Exactly solvable pieces for the spin-2 Heisenberg model on a bond-depleted face-centred cubic lattice, J = (1, 1, 1, 1)

Spins 2 sit on an infinite face-centred cubic lattice with 1/6 of its bonds removed. Its 3D cell has four sites (A1 to A4), and A2(−1,0,0) is A2 shifted by (−1,0,0) cells. Each cell's 20 bonds form four symmetry classes:
class 1, J₁ = 1: A1–A2(−1,0,0), A1–A2(0,−1,0), A1–A3, A1–A3(1,1,0), A2–A4, A2–A4(1,1,0), A3–A4(−1,0,1), A3–A4(0,−1,1) (making separate nets)
class 2, J₂ = 1: A1–A2, A1–A3(0,1,0), A2–A4(0,1,0), A3–A4(0,0,1) (making chains)
class 3, J₃ = 1: A1–A1(0,1,0), A2–A2(1,0,0), A3–A3(1,0,0), A4–A4(0,1,0) (making chains)
class 4, J₄ = 1: A1–A1(1,0,0), A2–A2(0,1,0), A3–A3(0,1,0), A4–A4(1,0,0) (making chains)
H = Σ J Sᵢ·Sⱼ counts each bond once, with ħ = 1. Bound the ground-state energy per site, e.

Decimal bounds are rounded outwards (lower ones down, upper ones up). Gaps and percentages come from the printed numbers.

Let cₖ be the mean of ⟨S·S⟩ over class k. The classes have 2, 1, 1 and 1 bonds per site, so e = 2c₁ + c₂ + c₃ + c₄. An operator inequality on a small piece, averaged over its symmetry copies, constrains c₁, c₂, c₃ and c₄ in any state. Minimizing e under such constraints gives a lower bound. A piece's sites are numbered as listed, and a sum of spins shares its letter with its quantum number.

Single bonds allow −6 ≤ c₁, c₂, c₃, c₄ ≤ 4, so e ≥ −30, with the optimum c = (−6, −6, −6, −6).

Stars.
(a) On the ten-arm star {A1, A2, A3, A1(1,0,0), A1(−1,0,0), A1(0,1,0), A1(0,−1,0), A2(−1,0,0), A2(0,−1,0), A3(0,1,0), A3(1,1,0)}, K = S₂+…+S₁₁ and T = S₁+K give S₁·K = (1/2)T(T+1) − (1/2)K(K+1) − 3, with minimum −42 at (K, T) = (20, 18) (next −40 at (19, 17), then −38 at (18, 16)). Its bonds 1–3, 1–8, 1–9, 1–11 (class 1), 1–2, 1–10 (class 2), 1–6, 1–7 (class 3) and 1–4, 1–5 (class 4) give 4c₁ + 2c₂ + 2c₃ + 2c₄ ≥ −42, which the last optimum's −60 violates.
By (a), e = (1/2)(4c₁ + 2c₂ + 2c₃ + 2c₄) ≥ −21, now at c = (−9/2, −4, −4, −4).

Simplices.
(b) On the triangle {A1, A2, A1(1,0,0)}, T = S₁+S₂+S₃ gives S₁·S₂ + S₁·S₃ + S₂·S₃ = (1/2)T(T+1) − 9, with minimum −9 at T = 0 (next −8 at 1, then −6 at 2). Its bonds 2–3 (class 1), 1–2 (class 2) and 1–3 (class 4) give c₁ + c₂ + c₄ ≥ −9, which the last optimum's −25/2 violates.
(c) The triangle {A1, A2, A1(0,1,0)} has the levels of (b). Its bonds 2–3 (class 1), 1–2 (class 2) and 1–3 (class 3) give c₁ + c₂ + c₃ ≥ −9, which the last optimum's −25/2 violates.
The new optimum also rests on a piece of an earlier kind.
(d) On the eight-arm star {A1, A3, A1(1,0,0), A1(−1,0,0), A1(0,1,0), A1(0,−1,0), A2(−1,0,0), A2(0,−1,0), A3(1,1,0)}, K = S₂+…+S₉ and T = S₁+K give S₁·K = (1/2)T(T+1) − (1/2)K(K+1) − 3, with minimum −34 at (K, T) = (16, 14) (next −32 at (15, 13), then −30 at (14, 12)). Its bonds 1–2, 1–7, 1–8, 1–9 (class 1), 1–5, 1–6 (class 3) and 1–3, 1–4 (class 4) give 4c₁ + 2c₃ + 2c₄ ≥ −34, which the last optimum's −34 just meets.
By (d), (b) and (c), e = (1/4)(4c₁ + 2c₃ + 2c₄) + (1/2)(c₁ + c₂ + c₄) + (1/2)(c₁ + c₂ + c₃) ≥ −17/2 − 9/2 − 9/2 = −35/2, now at c = (−9/2, −1/2, −4, −4).

Complete multipartite pieces gain nothing, as c = (−9/2, −1/2, −4, −4) still satisfies all 9 inequalities kept for these pieces, which aren't listed here.

Pieces with weighted inner bonds.
(e) On the 6-site piece {A1, A2, A1(1,0,0), A1(0,1,0), A2(−1,0,0), A2(0,−1,0)}, K = S₁+S₂, L = S₃+S₄+S₅+S₆ and T = K+L give 4K·L + 9S₁·S₂ = 2T(T+1) − 2L(L+1) + (5/2)K(K+1) − 54, with minimum −108 at (K, L, T) = (3, 8, 5) and (4, 8, 4) (next −99 at (2, 8, 6)). Its bonds 1–5, 1–6, 2–3, 2–4 (class 1), 1–2 (class 2), 1–4, 2–5 (class 3) and 1–3, 2–6 (class 4), counted with their weights, give 16c₁ + 9c₂ + 8c₃ + 8c₄ ≥ −108, which the last optimum's −281/2 violates.
(f) On the 9-site piece {A1, A1(0,1,0), A1(1,0,0), A3(1,1,0), A1(−1,0,0), A2(−1,0,0), A1(0,−1,0), A3, A2(0,−1,0)}, K = S₃+S₄, L = S₅+S₆, M = S₈+S₉, N = S₇+M, P = S₂+K+L+N and T = S₁+P give 10S₁·P + 4S₇·M + 5S₅·S₆ + 5S₃·S₄ = 5T(T+1) − 5P(P+1) + 2N(N+1) − 2M(M+1) + (5/2)L(L+1) + (5/2)K(K+1) − 102, with minimum −272 at (K, L, M, N, P, T) = (3, 3, 4, 4, 12, 10), (3, 3, 4, 5, 13, 11), (3, 4, 4, 4, 13, 11), (3, 4, 4, 5, 14, 12) and others (next −268). Its four class-1, four class-2, two class-3 and two class-4 bonds, counted with their weights, give 40c₁ + 18c₂ + 20c₃ + 20c₄ ≥ −272, which the last optimum's −349 violates.
By (e) and (f), e = (1/18)(16c₁ + 9c₂ + 8c₃ + 8c₄) + (1/36)(40c₁ + 18c₂ + 20c₃ + 20c₄) ≥ −6 − 68/9 = −122/9, now at c = (−71/18, 4/9, −11/3, −22/9).

Trial states give upper bounds.
Put A3 and A4 down and A1 and A2 up, reversing with each step along the first or second axis. Then 8 of 8, 0 of 4, 4 of 4 and 4 of 4 bonds are antiparallel, so c = (−4, 4, −4, −4) and e ≤ −12.
On each antiparallel bond, with i up and j down, now apply exp(−2iθ SˣᵢSʸⱼ), and write s = sin θ, u = cos θ. These gates commute, and a partner of spin S shortens a site's mean spin by u^(2S). Summing 2S over a site's partners gives m = 32. With g = uᵐ⁻¹, a gated bond's ⟨S·S⟩ is multiplied by gᵢgⱼ + s(gᵢ + gⱼ), and any other's by u^(2S) for each partner that its ends don't share:
  c₁ = −4u⁶² − 8su³¹
  c₂ = 4u³²
  c₃ = −4u⁶² − 8su³¹
  c₄ = −4u⁶² − 8su³¹
At s = 0.04, c ≈ (−4.11844, 3.89882, −4.11844, −4.11844) and e ≤ −12.5749.

Each row keeps the pieces above it, except in the last column. Gaps run from the exact fractions above to the −12.5749 of the gated state, relative to its magnitude.
pieces added | inequalities kept for these pieces (the strongest for each left side) | e ≥ | gap | e ≥ from these and single bonds
single bonds | 8 | −30.0000 | 139% | −30.0000
stars | 43 | −21.0000 | 67% | −21.0000
simplices | 2 | −17.5000 | 39% | −21.0000
complete multipartite pieces | 9 | −17.5000 | 39% | −23.5000
pieces with weighted inner bonds | 1118 | −13.5556 | 7.8% | −13.5556
The last column also rests on:
  2c₂ + c₃ + c₄ ≥ −20, from equal weights on the square {A1, A3, A1(0,−1,0), A3(0,1,0)} (opposite corners first)
  2c₁ + 2c₂ ≥ −20, from equal weights on the square {A1, A4, A2, A2(0,−1,0)} (opposite corners first)
  4c₁ + 2c₃ + 2c₄ ≥ −36, from equal weights on the complete bipartite graph of 2 + 4 sites {A1, A2, A1(1,0,0), A1(0,1,0), A2(−1,0,0), A2(0,−1,0)}
  for simplices, e = c₁ + c₃ + (c₁ + c₂ + c₄) ≥ −6 − 6 − 9 = −21
  for complete multipartite pieces, e = (1/4)(2c₂ + c₃ + c₄) + (1/4)(2c₁ + 2c₂) + (3/8)(4c₁ + 2c₃ + 2c₄) ≥ −5 − 5 − 27/2 = −47/2
Of the inequalities kept in all rows together, 1163 aren't printed above, as no bound in the table needs them.

So −13.5556 ≤ e ≤ −12.5749. The gated state leaves slack 11.2993 in (e) and 12.7036 in (f). Multiplied by 1/18 and 1/36, that is 64% and 36% of the gap of 0.9807. With e ≤ −12.5749, single bonds and the lettered inequalities force c₁ ≤ 2.426; c₂ ≥ −5.426; c₃ ≤ 2.426; c₄ ≤ 2.426.